Weighted clusters for the spin-1 bilinear-biquadratic model on a three-coordinated cubic net, J = (1, 0.3), b = 1.5

Spins 1 sit on an infinite three-coordinated cubic net. Its 3D cell has twelve sites (A1 to A12), and A12(0,0,1) is A12 shifted by (0,0,1) cells. Each cell's 18 bonds form two symmetry classes:
class 1, J₁ = 1: A1–A4, A2–A12(0,0,1), A3–A10(0,−1,0), A5–A9(−1,−1,0), A6–A7, A8–A11(1,0,1) (making dimers)
class 2, J₂ = 0.3: A1–A2, A1–A3, A2–A5, A3–A5, A4–A6, A4–A8, A6–A9, A7–A10, A7–A12, A8–A9, A10–A11, A11–A12 (making squares)
H = Σ J [Sᵢ·Sⱼ + b (Sᵢ·Sⱼ)²] counts each bond once, with b = 1.5 and ħ = 1. Bound the ground-state energy per site, e.

Bounds are rounded outwards (lower ones down, upper ones up). Unless stated otherwise, gaps and percentages come from the printed numbers.

Let c₁, c₂ be the means of ⟨S·S⟩ over each class and q₁, q₂ those of ⟨(S·S)²⟩ over each class. Then e = 0.5 c₁ + 0.3 c₂ + 0.75 q₁ + 0.45 q₂. One bond has S·S = −2, −1, 1 at total spin 0, 1, 2, with levels 4, 0.5, 2.5 in class 1; 1.2, 0.15, 0.75 in class 2. Term by term, e ≥ (1/2) × 0.5 + 0.15 = 0.4000.

Any state bounds e from above. These repeat a unit along the given cell vectors, perhaps with commuting or disjoint gates on top, so that interval arithmetic can evaluate them on the infinite lattice.
optimized unit | repeated by | e ≤
twelve unentangled spins | (1,0,0) (0,1,0) (0,0,1) | 1.2 + 10⁻⁶
three 8-site clusters | (1,1,0) (1,0,1) (0,1,1) | 0.7516
one 10-site, one 8-site and one 6-site cluster joined by five 3-site and two 2-site gates | (1,1,2) (1,0,0) (0,1,0) | 0.7441

For Anderson's cluster bound, spread one cell's total couplings, 6 for c₁, 3.6 for c₂, 9 for q₁ and 5.4 for q₂, over the matching terms in a cluster, to make an operator W. Averaged over its symmetry copies, ⟨W⟩ = 12e in the ground state, so e ≥ λ/12 for its lowest eigenvalue λ. The weights can be tuned, and other terms added with weights that cancel over equivalent places, since neither changes that average. These are five of 20 clusters tried with tuned weights, each the best trade-off of bound and simplicity in its size range, except IV, picked as a weaker contrast:
I, a class-2 bond with two of its four neighbours: A1, A2, A4, A12(0,0,1)
II, A1 with its three neighbours and two further sites: A1, A4, A2, A3, A10(0,−1,0), A12(0,0,1)
III, a class-2 square with its four neighbours: A1, A2, A5, A3, A4, A10(0,−1,0), A12(0,0,1), A9(−1,−1,0)
IV, a class-1 bond with its four neighbours and two further sites: A1, A4, A2, A3, A6, A8, A5, A9
V, A1 with its three neighbours and six further sites: A1, A4, A2, A3, A5, A9(−1,−1,0), A6, A8, A10(0,−1,0), A12(0,0,1)

The table has certified lower bounds on e, with the number of free weights in brackets. The gap is from a row's best bound to the best trial state's energy, relative to 0.8559, that state's depth below the infinite-temperature energy 1.6.
cluster | sites | bonds by class | equal weights | tuned weights | added pair terms | added four-site terms | gap | seconds
I | 4 | 2+1 | 0.5706 | none free | none free | none free | 20% | <0.1
II | 6 | 3+2 | 0.6506 | 0.6582 (2) | 0.6739 (4) | none free | 8.2% | 0.1
III | 8 | 4+4 | 0.6823 | none free | none free | none free | 7.2% | <0.1
IV | 8 | 1+8 | 0.5896 | 0.6198 (2) | 0.6465 (4) | none free | 11% | 0.5
V | 10 | 4+6 | 0.6687 | 0.6889 (8) | 0.6918 (28) | not run | 6.1% | 13
On V, tuned weights close 27% of the gap from 0.6687 and added pair terms 3.8%. The 6 sites of II beat the 8 of IV by 0.0274.

Number the sites of V from 1 to 10. Each row's terms share its weight evenly.
for | terms | equal weight | mean in a ground state of that W | tuned weight
c₁ | 1–2 | 1.5 | −0.623 | 1.9
c₁ | 3–10, 4–9 | 3 | −0.964 | 2.7
c₁ | 5–6 | 1.5 | −0.933 | 1.4
c₂ | 1–3, 1–4 | 1.2 | −0.430 | 1.7
c₂ | 2–7, 2–8 | 1.2 | −0.694 | 0.4
c₂ | 3–5, 4–5 | 1.2 | −0.297 | 1.5
q₁ | 1–2 | 2.25 | 1.032 | 3
q₁ | 3–10, 4–9 | 4.5 | 1.001 | 4.4
q₁ | 5–6 | 2.25 | 1.002 | 1.6
q₂ | 1–3, 1–4 | 1.8 | 1.083 | 2.6
q₂ | 2–7, 2–8 | 1.8 | 1.051 | 0.5
q₂ | 3–5, 4–5 | 1.8 | 1.130 | 2.3
Equal weights let c₁ be −0.964 on 3–10 but −0.623 on the equivalent 1–2. Tuning gives these two terms the weights 1.4 and 1.9, and both means become −0.900 in a mixture of the tuned W's lowest states. For total Sᶻ = 0, 1, 2, 3, 4, W's lowest levels are 8.2672, 8.2824, 8.2882, 8.3508, 8.5924, and no other sector goes below the least of them. With these rounded weights, interval Cholesky factorization proves W ≥ 8.2671, so e ≥ 0.6889.

That optimum still tells apart operators that the lattice makes equivalent. Added terms equalize the sets (a), (b) and (c) in turn, each the best of up to four tried, using seven of the 20 further free weights.
set | added terms | mean just before its turn | weight
(a) | (S·S)² on 2–6 | 1.638 | −0.05
(a) | (S·S)² on 9–10 | 1.905 | 0.05
(b) | (S·S)² on 1–5 | 1.530 | −0.01
(b) | (S·S)² on 3–4 | 1.523 | 0
(b) | (S·S)² on 7–8 | 2.086 | 0.01
(c) | S·S on 1–7, 1–8 | −0.120 | 0.05
(c) | S·S on 1–9, 1–10 | −0.143 | 0.1
(c) | S·S on 2–3, 2–4 | −0.149 | 0
(c) | S·S on 3–6, 4–6 | −0.154 | −0.03
(c) | S·S on 5–9, 5–10 | −0.170 | −0.12
The twelve earlier weights are now 2.16, 2.62, 1.22, 1.83, 0.42, 1.35, 3.51, 4.15, 1.34, 2.59, 0.69, 2.12. With this rounding, W ≥ 8.2910, so e ≥ 0.6909, a gain of 0.002. With unrounded weights, the three steps bring 73%, 16% and 11% of the gain. The table's 0.6918 comes from a separate certificate, with all 28 free weights tuned to seven decimals.

The best lower bound is the table's entry for V with added pair terms, whose certificate isn't printed. So 0.6918 ≤ e ≤ 0.7441, which is 0.4559 to 0.5082 below the unentangled state's 1.2. Diagonalizing 12 sites with periods (1,0,0) (0,1,0) (0,0,1) gives an uncertified 0.6957.
uncertified mean | optimum of cluster V | best trial state | difference × coefficient in e
c₁ | −0.8998 | −0.9131 | −0.0067
c₂ | −0.3503 | −0.1769 | 0.0520
q₁ | 1.0036 | 1.0029 | −0.0005
q₂ | 1.0982 | 1.1144 | 0.0073
The last column adds up to 0.0521, which differs from cluster V's gap of 0.0523 owing to rounding.

Reusing cluster III, without added terms, at other values of b gives these bounds, beside its uncertified means:
b | e ≥ | c₁ | c₂ | q₁ | q₂
0 | −1.1340 | −1.75 | −0.86 | 3.29 | 1.88
0.5 | −0.2135 | −1.11 | −0.81 | 1.41 | 1.56
1 | 0.2653 | −0.92 | −0.45 | 1.02 | 1.17
2 | 1.0922 | −0.88 | −0.33 | 1.00 | 1.05
2.5 | 1.4989 | −0.87 | −0.31 | 1.00 | 1.04
3.5 | 2.3080 | −0.86 | −0.29 | 1.00 | 1.02
Used as a trial state at another b, the original ground state has energy e + (0.5 q₁ + 0.3 q₂)(b − 1.5), which can't be below that row's bound. Since e ≤ 0.7441, b = 0.5 gives 0.5 q₁ + 0.3 q₂ ≤ (−0.2135 − 0.7441)/(−1) ≤ 0.958.